Zero-point energy of ¹¹B¹²¹Sb from local energies

The ³Π state of ¹¹B¹²¹Sb, not rotating and with electron spin ignored, is modelled in cm⁻¹ on the whole line by

H = −4.277 d²/dx² + V, V = 25640y² + 700y³ + 500y⁴, y = 1 − e⁻ˣ < 1.

Here x = 1.6(r − 2.066) for a bond length r in Å, and the reduced mass 10.09 u gives the kinetic coefficient K = 4.277. V was fitted to B3LYP/def2-TZVPP energies from 1.82 to 2.48 Å (rms error 5 cm⁻¹ about its unrounded minimum) and made to keep a single well outside that range; the rounded numbers define H.

Enclose the lowest eigenvalue E₀, and test the spectroscopic formulas for ¹¹B¹²¹Sb against it. All claims are about this model, not about experiment.

Bounds, including any figure marked "at least", are rounded outwards (lower ones down, upper ones up). Slacks and percentages come from the printed numbers.

Expanding, V = 25640(x² − 0.9727x³ + 0.5619x⁴ + …). Perturbation theory then gives levels Y₀₀ + ωₑ(v + ½) − ωₑxₑ(v + ½)², with ωₑ = 2√(4.277·25640) = 662.305911, ωₑxₑ = 3.982720 and Dunham's constant Y₀₀ = 0.015984.

A Morse curve D(y − η)² has levels (2v + 1)√(KD)(1 − η) − K(v + ½)². With D = 25405.9 and η = −0.00016, V minus that curve is about −0.0006504 − 8.13y + 234.1y² + 700y³ + 500y⁴, which is at least −0.07 (lowest at y = 0.016). So

E₀ ≥ √(4.277·25405.9)·1.00016 − 4.277/4 − 0.07 ≥ 328.55.

For A = d/dx + W(y), H = K A†A + U with U = V − KW² + K(1 − y)dW/dy, so E₀ ≥ min U. A linear W repeats the Morse comparison. A term wy² in W would cancel the 700y³ at w ≈ 1.06, and keeps U bounded below for |w| < √(500/4.277) = 10.8. Take

W = −0.48636 + 77.43y + 1.055y²,
U ≈ 330.1564 − 0.009796y − 6.982y² + 1.235y³ + 495.2y⁴.

U has minima 330.1319 at y = −0.085 and 330.1317 at y = 0.083, so E₀ ≥ 330.131. That removes 97% of the Morse bound's slack. It is still 0.042 under the best upper bound below, 330.1730147. In an uncertified grid solution the discarded K⟨A†A⟩ accounts for 1.4×10⁻⁵ cm⁻¹, and the rest is the mean of U above the bound.

From above, take φ = exp(−76.92x − 77.4e⁻ˣ). Integrating by parts, 154.8⟨yⁿ⁺¹⟩ = (0.96 − n)⟨yⁿ⟩ + n⟨yⁿ⁻¹⟩, so ⟨y⟩ = 0.006202, ⟨y²⟩ = 0.00645834585, ⟨y³⟩ = 3.6734×10⁻⁵ and ⟨y⁴⟩ = 0.00012468. The kinetic energy is 4.277·76.92/2, and

E₀ ≤ ⟨H⟩ ≈ 164.493420 + 165.591988 + 0.025714 + 0.062339, at most 330.17347.

The local energy Hφ/φ ≈ 330.054 − 13.24y + 17.52y² + 700y³ + 500y⁴ has variance σ² = 0.78937. Also V ≥ 25400(y + 0.0004)² − 1, which puts E₁ above 978.5. Temple's inequality, E₀ ≥ ⟨H⟩ − σ²/(E₁ − ⟨H⟩), then lowers ⟨H⟩ by 0.78937/(978.5 − 330.17347) ≈ 0.001218, to E₀ ≥ 330.17224.

Now multiply φ by a polynomial F(y). Any positive ψ gives Barta's bound E₀ ≥ min Hψ/ψ, which is the factorization with W = −ψ′/ψ; a linear program chooses F for it. Temple's bound uses the F of lowest energy (Ritz's). Each slack is the distance below 330.1730147, relative to the anharmonic shift |E₀ − ωₑ/2| = 0.980.

degree ≤ | Barta | slack | Temple | slack | Ritz (upper) | time
0 | 160.11 | 17400% | 330.17224 | 0.079% | 330.17347 | 200 ms
2 | 329.08 | 112% | 330.17220 | 0.083% | 330.17343 | 400 ms
4 | 330.073 | 10% | 330.1730125 | 0.00022% | 330.1730153 | 400 ms
6 | 330.1704 | 0.27% | 330.1730146 | 1.0×10⁻⁵% | 330.1730147 | 700 ms
8 | 330.17291 | 0.011% | 330.1730146 | 1.0×10⁻⁵% | 330.1730147 | 1.1 s

Barta's certificate for degree ≤ 6 is F = 1 + 0.00649y − 0.013467y² − 0.3585y³ − 0.459y⁴ − 0.32y⁵ + 0.15y⁶. Its local energy dips to 330.17053 at y = −0.159, 330.17051 at y = −0.019 and 330.17049 at y = 0.117, while φ has an rms width of 0.080 in y. Sturm's theorem shows that neither F nor (H − 330.1704)(Fφ)/φ has a root with y ≤ 1.

Barta's bound passes Temple's for φ alone at degree 8. For ¹¹B¹²¹Sb the best enclosure is 330.1730146 ≤ E₀ ≤ 330.1730147 cm⁻¹. Hence ωₑ/2 = 331.153 is too high by at least 0.97, ωₑ/2 − ωₑxₑ/4 = 330.1573 is too low by at least 0.015 and ωₑ/2 − ωₑxₑ/4 + Y₀₀ = 330.173260 is too high by at least 0.00024.

Gaps and ratios use the printed bounds unless stated. Intermediate decimals and uncertified values are each rounded from full precision, but the tested formulas use the printed constants. The final lower bound is the table's at degree 6, and the worked certificates are lower rungs.